An organic radical with 9 nuclei, in a field

An electron spin 1/2 has H = 600 Sᶻ + Σ A S·I (model values, MHz) with 4 × ²H (I = 1, A = 24), 2 × ¹H (I = 1/2, A = 1), 2 × ¹H (I = 1/2, A = −12) and 1 × ¹⁴N (I = 1, A = −40). Bound the lowest energy E at M = Sᶻ + Σ Iᶻ = −7/2, 1/2 and 5/2.

Bounds are rounded outwards (lower ones down, upper ones up), and the pieces' minima and the coefficients in Hψ/ψ are rounded down. Gains and percentages come from the printed bounds.

A star of bonds has no sign problem, so by Perron–Frobenius each group's total spin K is maximal in the lowest state, K = (4, 1, 1, 1). Give each a piece A S·K + βSᶻ − μm, with m = Sᶻ + Kᶻ. These sum to H − μM if Σβ = 600 + 3μ, and then E ≥ μM + the sum of their minima. Their lower Breit–Rabi levels are −A/4 − μm − ½√(A²(K+½)² + 2Aβm + β²), or AK/2 ± β/2 − μm in the stretched states m = ±(K+½). With μ = 0, β = (586, 14, 0, 0) gives E ≥ −342.716 − 7.535 − 6.000 − 20.000 = −376.251 at every M.

Barta's bound is E ≥ min Hψ/ψ for any ψ > 0, with the off-diagonal elements made negative. View a group as 2K qubits with n up, and take ψ = Π zⁿ. To the diagonal energy, flip-flops add −Σ|A|z(2K − n)/2 with the electron up, and −Σ|A|n/(2z) with it down.

M = −7/2. The basis state Sᶻ = −1/2, Kᶻ = (0, −1, −1, −1) gives E ≤ −(600 − 1×1 + 12×1 + 40×1)/2 = −325.5. With μ = −12 the minima are:
  A = 24, β = 622, at m = −1/2: −6 − 6 − ½√(108² − 14928 + 622²) ≥ −321.686
  A = 1, β = −11, at m = −1/2: −0.25 − 6 − ½√(1.5² + 11 + 11²) ≥ −12.044
  A = −12, β = −20, at m = −3/2 (stretched): −6 + 10 − 18 ≥ −14.000
  A = −40, β = −27, at m = −3/2 (stretched): −20 + 13.5 − 18 ≥ −24.500
So E ≥ −321.686 − 12.044 − 14.000 − 24.500 + 42 = −330.23. With z = (5.868, 0.03692, 0.2993, 0.7898), Hψ/ψ is at least:
  electron up, Σn = 3: −321.049 + 82.416n₁ + 0.518n₂ − 4.205n₃ − 4.204n₄, least at (0, 0, 2, 1): −333.663
  electron down, Σn = 4: −277.5 − 14.045n₁ − 14.043n₂ − 14.047n₃ − 5.323n₄, least at (2, 0, 2, 0): −333.684
So E ≥ −333.684 by Barta. Diagonalizing 40 states certifies [−330.1832, −330.1831], with ⟨Kᶻ⟩ ≈ (−0.01, −1.00, −1.00, −0.99).

M = 1/2. The basis state Sᶻ = −1/2, Kᶻ = (4, −1, −1, −1) gives E ≤ −(600 + 24×4 − 1×1 + 12×1 + 40×1)/2 = −373.5. With μ = −10.68 the minima are:
  A = 24, β = 620.55, at m = 7/2: −6 + 37.38 − ½√(108² + 104252.4 + 620.55²) ≥ −322.527
  A = 1, β = −9.63, at m = −3/2 (stretched): 0.5 + 4.815 − 16.02 ≥ −10.705
  A = −12, β = −18.36, at m = −3/2 (stretched): −6 + 9.18 − 16.02 ≥ −12.840
  A = −40, β = −24.6, at m = −3/2 (stretched): −20 + 12.3 − 16.02 ≥ −23.720
So E ≥ −322.527 − 10.705 − 12.840 − 23.720 − 5.34 = −375.132. With z = (7.4, 1, 1, 1), Hψ/ψ is at least:
  electron up, Σn = 7: −485.9 + 100.8n₁ + n₂, least at (1, 2, 2, 2): −383.1
  electron down, Σn = 8: −277.5 − 13.622n₁ − n₂, least at (8, 0, 0, 0): −386.476
So E ≥ −386.476 by Barta. Diagonalizing 54 states certifies [−375.13124, −375.13123], with ⟨Kᶻ⟩ ≈ (4.00, −1.00, −1.00, −1.00).

M = 5/2. The basis state Sᶻ = −1/2, Kᶻ = (4, 1, −1, −1) gives E ≤ −(600 + 24×4 + 1×1 + 12×1 + 40×1)/2 = −374.5. With μ = 0 the minima are:
  A = 24, β = 586, at m = 7/2: −6 − ½√(108² + 98448 + 586²) ≥ −342.716
  A = 1, β = 14, at m = 1/2: −0.25 − ½√(1.5² + 14 + 14²) ≥ −7.535
  A = −12, β = 0, at m = −3/2 (stretched): −6 + 0 ≥ −6.000
  A = −40, β = 0, at m = −3/2 (stretched): −20 + 0 ≥ −20.000
So E ≥ −342.716 − 7.535 − 6.000 − 20.000 = −376.251. With z = (10.76, 281.4, 1, 1), Hψ/ψ is at least:
  electron up, Σn = 9: −1088.86 + 141.12n₁ + 141.2n₂, least at (5, 0, 2, 2): −383.26
  electron down, Σn = 10: −277.5 − 13.116n₁ − 0.502n₂, least at (8, 2, 0, 0): −383.432
So E ≥ −383.432 by Barta. Diagonalizing 49 states certifies [−376.12724, −376.12723], with ⟨Kᶻ⟩ ≈ (4.00, 1.00, −1.00, −1.00).

Each bound's distance from the upper end of E's enclosure, relative to that end's gain below the basis state. The last two bounds optimize a log ψ that is quadratic in the n's:
M | gain | pieces | Barta | quadratic, lower | quadratic, upper
−7/2 | 4.6831 | 1.0% | 75% | −330.1832 (<0.01%) | −330.1831 (<0.01%)
1/2 | 1.63123 | 0.047% | 695% | −375.13130 (<0.01%) | −375.13123 (<0.01%)
5/2 | 1.62723 | 7.6% | 449% | −376.12748 (0.015%) | −376.12723 (<0.01%)